Boundary terms in a cluster bound for the Hubbard model on the square lattice with diagonal bonds at n = 1/2

Spin-½ electrons move on an infinite two-dimensional lattice. The bond vectors, in the lattice basis, are of two types:
  α (sides): (1,0), (0,1), with t = 1
  β (diagonals): (1,1), (1,−1), with t = 0.25
Each site has eight bonds.

  H = −Σ_bonds t T_ij + Σ_sites U d_i,

with T_ij = Σ_σ (c†_iσ c_jσ + h.c.), n_i = n_i↑ + n_i↓ and d_i = n_i↑ n_i↓. Here U = 12. There are n = 1/2 electrons per site, and e is the ground-state energy per site.

Take the cluster 00 01 02 10 11, with sites numbered 1 to 5 in that order. Sites are named by position, so 10 is the site at (1,0). Which equalities between the means of equivalent operators raise its lower bound on e most, starting from equal weights?

Bounds are rounded outwards (lower ones down, upper ones up). Gaps and percentages come from the printed numbers.

Averaging a ground state over the lattice's symmetries keeps its energy and gives equivalent terms equal means. So if a cluster operator h has the same total coefficient, for each type of term, as one cell of H − μ Σ n_i, then e − 0.5μ = ⟨h⟩, which is at least the lowest level λ of h over all sectors of particle number and Sᶻ. Each bound has its own best μ, and a cluster's means refer to a mixture of the lowest states of h with the right density. The cluster has the bonds α 12 14 23 25 45, β 15 24 35. Equal weights give
  h = −0.4(T_12 + T_14 + T_23 + T_25 + T_45) − (1/6)(T_15 + T_24 + T_35) + 2.4(d_1 + d_2 + d_3 + d_4 + d_5) − μ[0.2(n_1 + n_2 + n_3 + n_4 + n_5)],
and e ≥ −1.8061 at μ ≈ 0.01. The largest sector has 100 states. Some of the means that should agree are (uncertified)
  d_1 0.015, d_2 0.025, d_3 0.005, d_4 0.016, d_5 0.018;
  T_12 0.796, T_14 0.886, T_23 0.712, T_25 0.907, T_45 0.837;
  T_15 0.825, T_24 0.742, T_35 0.488;
  n_1 0.479, n_2 0.537, n_3 0.504, n_4 0.493, n_5 0.487.

Upper bounds come from trial states. Uncorrelated sites, filled at random so as to minimize just the on-site terms, have energy 0. A Hartree–Fock state in a quadrupled cell (local spins up to 0.20, hardly any net spin) gives e ≤ −0.9215. Separate strips holding 3/4 of the bonds, in matrix-product states of bond dimension 120, give e ≤ −1.0376. A gap is the distance from a lower bound to −1.0376, relative to the energy 1.0376 gained over the uncorrelated sites.

If operators F and G are equivalent in the lattice, a multiple of F − G may be added to h, and the best one forces ⟨F⟩ = ⟨G⟩. We write X_ij = Σ_σ (c†_iσ c_jσ + h.c.) n_i,−σ and Y_ij = Σ_σ (c†_iσ c_jσ + h.c.)(n_i,−σ − n_j,−σ)². For the five types of operator whose means disagree most, among simple ones on up to three orbitals, imposing just the most violated relation gives
  T_15 − T_35, with mean 0.337: e ≥ −1.7890;
  n_3 T_15 − n_1 T_35, with mean 0.203: e ≥ −1.7928;
  T_25 − T_23, with mean 0.195: e ≥ −1.7954;
  n_2 T_15 − n_2 T_35, with mean 0.171: e ≥ −1.7947;
  n_3 T_24 − n_4 T_35, with mean 0.162: e ≥ −1.7975.
Each step below makes such trials and keeps the best, reoptimizing all coefficients. An arrow is a translation, and ~ another symmetry.
step | F | G | their sites | ⟨F⟩, ⟨G⟩ before | both after | lower bound | its rise as a share of the starting gap
1 | T_15 | T_35 | 00 11 ~ 02 11 | 0.825, 0.488 | 0.686 | −1.7890 | 2.2%
2 | T_25 | T_12 | 01 11 ~ 00 01 | 0.938, 0.737 | 0.854 | −1.7742 | 1.9%
3 | n_2 T_14 | n_5 T_23 | 01 00 10 ~ 11 01 02 | 0.371, 0.195 | 0.284 | −1.7525 | 2.8%
4 | Y_25 | Y_45 | 01 11 ~ 10 11 | 0.287, 0.161 | 0.236 | −1.7415 | 1.4%
5 | T_14 | T_23 | 00 10 ~ 01 02 | 0.852, 0.709 | 0.794 | −1.7362 | 0.7%
6 | X_42 | X_53 | 10 01 → 11 02 | 0.134, 0.080 | 0.109 | −1.7314 | 0.6%
7 | n_3 T_12 | n_1 T_23 | 02 00 01 ~ 00 01 02 | 0.361, 0.318 | 0.340 | −1.7305 | 0.1%
8 | X_25 | X_32 | 01 11 ~ 02 01 | 0.133, 0.096 | 0.118 | −1.7282 | 0.3%
9 | T_14 | T_12 | 00 10 ~ 00 01 | 0.804, 0.766 | 0.782 | −1.7269 | 0.2%

At step 3 the largest mismatch, 0.210 between T_14 and T_23, would have gained 0.0128, against 0.0217 for the one kept. Steps 3, 4, 6, 7 and 8 bring in operators that h did not contain. Rounded to three decimals, the final certificate, at μ = 0.353, adds to h
  0.11(T_15 − T_35) + 0.113(T_25 − T_12) + 0.047(n_2 T_14 − n_5 T_23) + 0.181(Y_25 − Y_45) + 0.019(T_14 − T_23) + 0.136(X_42 − X_53) + 0.085(n_3 T_12 − n_1 T_23) + 0.166(X_25 − X_32) + 0.069(T_14 − T_12).
With 0, 1, 2, … electrons the lowest levels are about 0.00, −1.11, −1.903, −1.903, −1.870, −1.59, 0.11, 2.49, 5.15, 7.98, 11.29. The proved minimum gives e ≥ −1.9035 + 0.353 × 0.5 = −1.7270. A separate certificate, not shown, has less rounded coefficients, and its own minimum over all particle numbers gives −1.7269.

Optimizing the weights of H's terms imposes 14 relations and gives −1.7328. Whole families, with S_i the spin at i, P_ij = c†_i↑ c†_i↓ c_j↓ c_j↑ + h.c., S_ij = ½ c†_i σ c_j + h.c. (σ being the Pauli matrices) and R_kij = c†_k↑ c†_k↓ (c_i↓ c_j↑ + c_j↓ c_i↑) + h.c., add to that:
family | more relations | lower bound | share of that gap closed
+ X_ij | 16 | −1.7161 | 2.4%
+ S_k·S_ij | 18 | −1.7196 | 1.9%
+ R_kij | 18 | −1.7201 | 1.8%
+ S_i·S_j | 6 | −1.7220 | 1.6%
+ n_k S_i·S_j | 18 | −1.7237 | 1.3%
+ n_i n_j | 6 | −1.7241 | 1.3%
+ Y_ij | 6 | −1.7247 | 1.2%
+ n_k T_ij | 18 | −1.7281 | 0.7%
+ n_i d_j | 16 | −1.7295 | 0.5%
+ d_k T_ij | 18 | −1.7304 | 0.3%
+ n_k n_i n_j | 5 | −1.7313 | 0.2%
+ P_ij | 6 | −1.7323 | 0.1%
+ the families on up to two orbitals together | 62 | −1.7122 | 3.0%
The first eight families' largest mismatches at the optimized weights are X_52 0.134 against X_54 0.098; S_3·S_25 −0.134 against S_2·S_45 −0.182; R_325 0.110 against R_245 0.077; S_4·S_5 −0.066 against S_2·S_5 −0.118; n_5 S_2·S_3 −0.004 against n_4 S_2·S_5 −0.021; n_2 n_5 0.194 against n_4 n_5 0.158; Y_25 0.261 against Y_45 0.199; n_3 T_24 0.305 against n_4 T_35 0.282.
The families d_i d_j and d_k S_i·S_j, with 24 relations in all, gain next to nothing alone and have no row. The last row took 1 s from a warm start, and the nine chosen relations reach 84% of its gain over their starting point.

The gap 0.6746 of the best bound splits among the terms of H by the difference of their uncertified means:
term | coefficient per site | mean in the bound | in the best trial state | part of the gap
d_i | 12 | 0.01577 | 0.00831 | −0.0895
T_ij on α bonds | −2 | 0.78637 | 0.50697 | 0.5588
T_ij on β bonds | −0.5 | 0.65731 | 0.24670 | 0.2053

Result: −1.7122 ≤ e ≤ −1.0376, a gap of 65%. The lower bound comes from adding the families on up to two orbitals together, by a separate certificate that is not shown. The best mean-field energy found, −0.9215, is too high by 0.1161 to 0.7907.